The mean square radius and kinetic energy of an electron screened by a frozen 1s cloud, for l = 0

One particle moves in the 3D continuum with H = −½∇² + V, where V = −2/r + (−1/r − 5/2) exp(−5r). Its lowest state with angular momentum l = 0 is ψ, with energy E₀. Enclose the mean square radius ⟨r²⟩ and the kinetic energy ⟨T⟩, using trial functions that are exp(−κr) times a polynomial of n terms. Bounds are rounded outwards. Widths are taken from the printed bounds; other table entries, intermediate steps and diagnostics use unrounded values.

The bound τ is rounded up, except where it multiplies another number. The table's energies E and the margin after “within” are rounded up too.

The cloud's potential is positive, so V ≥ −3/r, and the second l = 0 level is at least that Coulomb problem's, β = −9/8.

Take the radial trial function φ = (1 + r/10)g, with g = exp(−3r). Averages over the density g²r² are [rᵏ exp(−μr)] = 108(k + 2)!/(6 + μ)^(k + 3). Hφ = hg, with h = 9/(10r) − 41/10 − 9r/20 + (−1/r − 13/5 − r/4) exp(−5r). The squared norm is 1 + 1/10 + 1/300 = 331/300, while [(1 + r/10)h] ≈ 27/10 − 401/100 − 43/100 − 3/200 − 108/121 − 2916/6655 − 0.02257223 − 324/805255 ≈ −3.10870 and [h²] ≈ 8.89204. So E ≈ −2.8176, which before rounding leaves the variance σ² ≈ 0.12063. By Temple and Eckart, φ's angle to ψ has tan θ ≤ τ = σ/(β − E) = 0.34732/1.6926 ≈ 0.206.

A small angle alone does not bound an unbounded A. But expanding ⟨ψ|A|φ⟩ about either state shows that their means differ by at most τ(Δ + Δ_ψ), where Δ and Δ_ψ are the standard deviations of A in φ and ψ. For A = r², φ has ⟨A⟩ = 235/662 ≈ 0.3550 and ⟨A²⟩ = 2810/8937, so Δ = 0.4341. The gap limits ψ's spread: Aψ's excited part has the energy ½⟨A′²⟩, so Δ_ψ² ≤ ⟨A′²⟩/(2(β − E)) = 1.182⟨r²⟩. The unknown X = ⟨r²⟩ then obeys X ≤ 0.4441 + 0.2231√X, so X ≤ 0.6197. From below, A ≥ 0 is enough (Weinhold): ⟨A⟩ ≥ ⟨ψ|A|φ⟩²/0.3550 ≥ (0.3550 − 0.2052×0.4341)²/(0.3550(1 + τ²)) ≈ 0.1911.

Take A = T. For l = 0, the kinetic energy T obeys T/2 − 3/r ≥ −9, so T ≤ 2(H + 9). The error δ = φ − ψ cos θ has ‖δ‖² ≤ τ²/(1 + τ²) = 0.04041 and, by Temple, ⟨δ|H − E₀|δ⟩ = E − E₀ ≤ σ²/(β − E) = 0.0713. So ⟨δ|T|δ⟩ ≤ 2(0.0713 + 0.0404×6.182) ≈ 0.643. In φ, ⟨A⟩ = 2793/662 ≈ 4.219, and since √⟨A⟩ is a norm, cos θ √⟨A⟩ in ψ is within 0.802 of 2.054. That gives [1.56, 8.50].

Each row takes the round κ with the least τ, in a range set by a numerical estimate of ⟨r⟩, with round coefficients up to n = 2 and Ritz vectors beyond, all evaluated in exact rationals. The times leave out the search:
n | κ | ms | E | σ | τ | ⟨r²⟩ in φ | in ψ | ⟨T⟩ in φ | in ψ
1 | 3 | 0.9 | −2.79827 | 0.440 | 0.264 | 0.3333 | [0.143, 0.678] | 4.500 | [1.2, 10.6]
2 | 3 | 1 | −2.81755 | 0.347 | 0.206 | 0.3550 | [0.191, 0.620] | 4.219 | [1.56, 8.50]
3 | 3 | 3 | −2.83928 | 0.0598 | 0.0349 | 0.4367 | [0.397, 0.483] | 3.689 | [3.17, 4.25]
4 | 3 | 4 | −2.83930 | 0.0268 | 0.0157 | 0.4353 | [0.417, 0.456] | 3.690 | [3.45, 3.94]
6 | 11/3 | 6 | −2.83932 | 0.00359 | 0.00210 | 0.4357 | [0.4333, 0.4384] | 3.690 | [3.658, 3.723]
8 | 4 | 10 | −2.83932 | 0.000781 | 0.000456 | 0.4357 | [0.4352, 0.4363] | 3.690 | [3.683, 3.698]
12 | 13/3 | 19 | −2.83932 | 6.41×10⁻⁵ | 3.74×10⁻⁵ | 0.435716 | [0.435673, 0.435764] | 3.6903 | [3.6896, 3.6909]

The last intervals are 0.021% and 0.035% of their middles wide. Finite differences (uncertified) give ⟨r²⟩ = 0.4357 and ⟨T⟩ = 3.690, and the rest of the spectrum from −0.576, so β keeps 76% of the gap. The worked φ's true tan θ is 0.082, against 0.21. For ⟨r²⟩, the true Δ_ψ is 0.560, against the last row's bound of 0.714.